A particle in a polyomino of 13 squares with one partition

· · A B ·
· C D E F
· G H I J
K L M · ·

A to M are unit squares. A wall of zero thickness stands between G and L. Bound the lowest eigenvalue λ of the continuum −∇² in the lettered region, with ψ = 0 on its walls. Then bound the probabilities of some well-occupied squares.

Bounds, including those on probabilities, are rounded outwards (lower ones down, upper ones up). Gaps and the probabilities' ranges come from the printed bounds.

Enlarging the region lowers λ, so the enclosing 5×4 box gives λ ≥ π²(1/25 + 1/16) ≥ 1.011. Rounding it into a disc of the same area 13 also lowers it (Faber–Krahn), so λ ≥ 2.4048²π/13 ≥ 1.397. Along a wall-to-wall chord of length ℓ, the kinetic energy is at least π²/ℓ² per unit probability. Summed over the axis-parallel chords through a point, 1/ℓ² is 1/16 + 1/16 = 1/8 in D and H; 1/16 + 1/9 = 25/144 in E, I and M; 1/16 + 1/4 = 5/16 in A, C, F, G and J; 1/9 + 1/4 = 13/36 in B; 1/9 + 1 = 10/9 in K and L. So λ ≥ π²/8 ≥ 1.233.

The inscribed 4×2 rectangle CDEFGHIJ gives λ ≤ 5π²/16 ≤ 3.085. A better trial state mixes the normalized ground states of three rectangles, each extended by zero: u₁ on CDEFGHIJ (4×2, level 3.085), u₂ on ABDEHI (2×3, level 3.565) and u₃ on ADHM (1×4, level 10.49). Where they overlap, (∫uᵢuⱼ, ∫∇uᵢ·∇uⱼ) is (0.687, 1.18) for u₁u₂; (0.491, 0.607) for u₁u₃; (0.534, 1.65) for u₂u₃. These are rounded to the safe side, and ψ = 10u₁ + 7u₂ + u₃ has ∫ψ² ≥ 263.476 and ∫|∇ψ|² ≤ 694.115, so λ ≤ 2.635.

Hersch's method gives each shared edge its own number p, and adds p∫ψ² over that edge to the energy on one side and −p∫ψ² on the other, which changes nothing in total. Each square then separates into intervals with these Robin coefficients at their ends (∞ at walls), and λ is at least the lowest square's level. The table gives each interval's two coefficients and its ground state, with rounded constants and coordinates measured within the square, and adds up the exact levels, each rounded down.

square | x ends: ground state | y ends: ground state | level ≥
A | (∞, 0.02): sin(1.58x) | (−1.16, ∞): sinh(0.704(1−y)) | 2.507 − 0.496 = 2.011
B | (−0.02, ∞): sin(1.56(1−x)) | (−1.13, ∞): sinh(0.633(1−y)) | 2.427 − 0.401 = 2.026
C | (∞, −1.22): sinh(0.831x) | (0.13, ∞): sin(1.65(1−y)) | −0.690 + 2.720 = 2.030
D | (1.22, 0.04): cos(0.951x − 0.91) | (0.23, 1.16): cos(1.05y − 0.22) | 0.904 + 1.103 = 2.007
E | (−0.04, 1.38): cos(0.933x + 0.043) | (0.28, 1.13): cos(1.07y − 0.26) | 0.871 + 1.143 = 2.014
F | (−1.38, ∞): sinh(1.11(1−x)) | (0.42, ∞): sin(1.80(1−y)) | −1.231 + 3.240 = 2.009
G | (∞, −1.06): sinh(0.427x) | (∞, −0.13): sin(1.48y) | −0.183 + 2.200 = 2.017
H | (1.06, 0.37): cos(1.10x − 0.77) | (2.04, −0.23): sin(0.904y + 0.42) | 1.199 + 0.818 = 2.017
I | (−0.37, 0.84): sin(0.371(1−x) + 0.42) | (∞, −0.28): sin(1.37y) | 0.137 + 1.874 = 2.011
J | (−0.84, ∞): sin(0.682(1−x)) | (∞, −0.42): sin(1.25y) | 0.464 + 1.551 = 2.015
K | (∞, −2.82): sinh(2.80x) | (∞, ∞): sin(πy) | −7.836 + 9.869 = 2.033
L | (2.82, −2.8): sinh(2.80x + 2.8) | (∞, ∞): sin(πy) | −7.840 + 9.869 = 2.029
M | (2.8, ∞): sin(2.43(1−x)) | (∞, −2.04): sinh(1.96y) | 5.892 − 3.845 = 2.047

Hence λ ≥ 2.007, set by D. Subdividing tightens this. Each row below uses the optimal p on its grid for the lower bound, and Rayleigh–Ritz with piecewise biquadratic functions for the upper one. Graded parts grow as 1:3:5:… from both ends.

parts per side | numbers p | functions | lower | upper | gap/upper | time
1 | 16 | 33 | 2.014 | 2.230 | 9.7% | 6 ms
2 equal | 84 | 169 | 2.085 | 2.206 | 5.5% | 10 ms
4 equal | 376 | 753 | 2.135 | 2.195 | 2.7% | 30 ms
8 equal | 1584 | 3169 | 2.162 | 2.190 | 1.3% | 0.1 s
8 graded | 1584 | 3169 | 2.173 | 2.188 | 0.69% | 0.1 s
16 graded | 6496 | 12993 | 2.1825 | 2.1865 | 0.18% | 0.6 s

The certificate's 2.007 closes 77% of the gap between Faber–Krahn's 1.397 and the upper bound 2.1865.

Add a potential ±v where the ground state has probability P. As a trial state it gives λ(±v) ≤ λ ± vP, so with λ ≤ 2.1865, Hersch's lower bounds on λ(+v) and λ(−v) confine P.

place | v | λ(+v) ≥ | λ(−v) ≥ | proved range of P | best trial state
D | 0.5 | 2.3053 | 2.0430 | 23.7% to 28.7% | 26.2%
E | 0.5 | 2.2964 | 2.0509 | 21.9% to 27.2% | 24.6%
H | 0.5 | 2.2585 | 2.0907 | 14.4% to 19.2% | 16.7%
I | 0.5 | 2.2401 | 2.1131 | 10.7% to 14.7% | 12.7%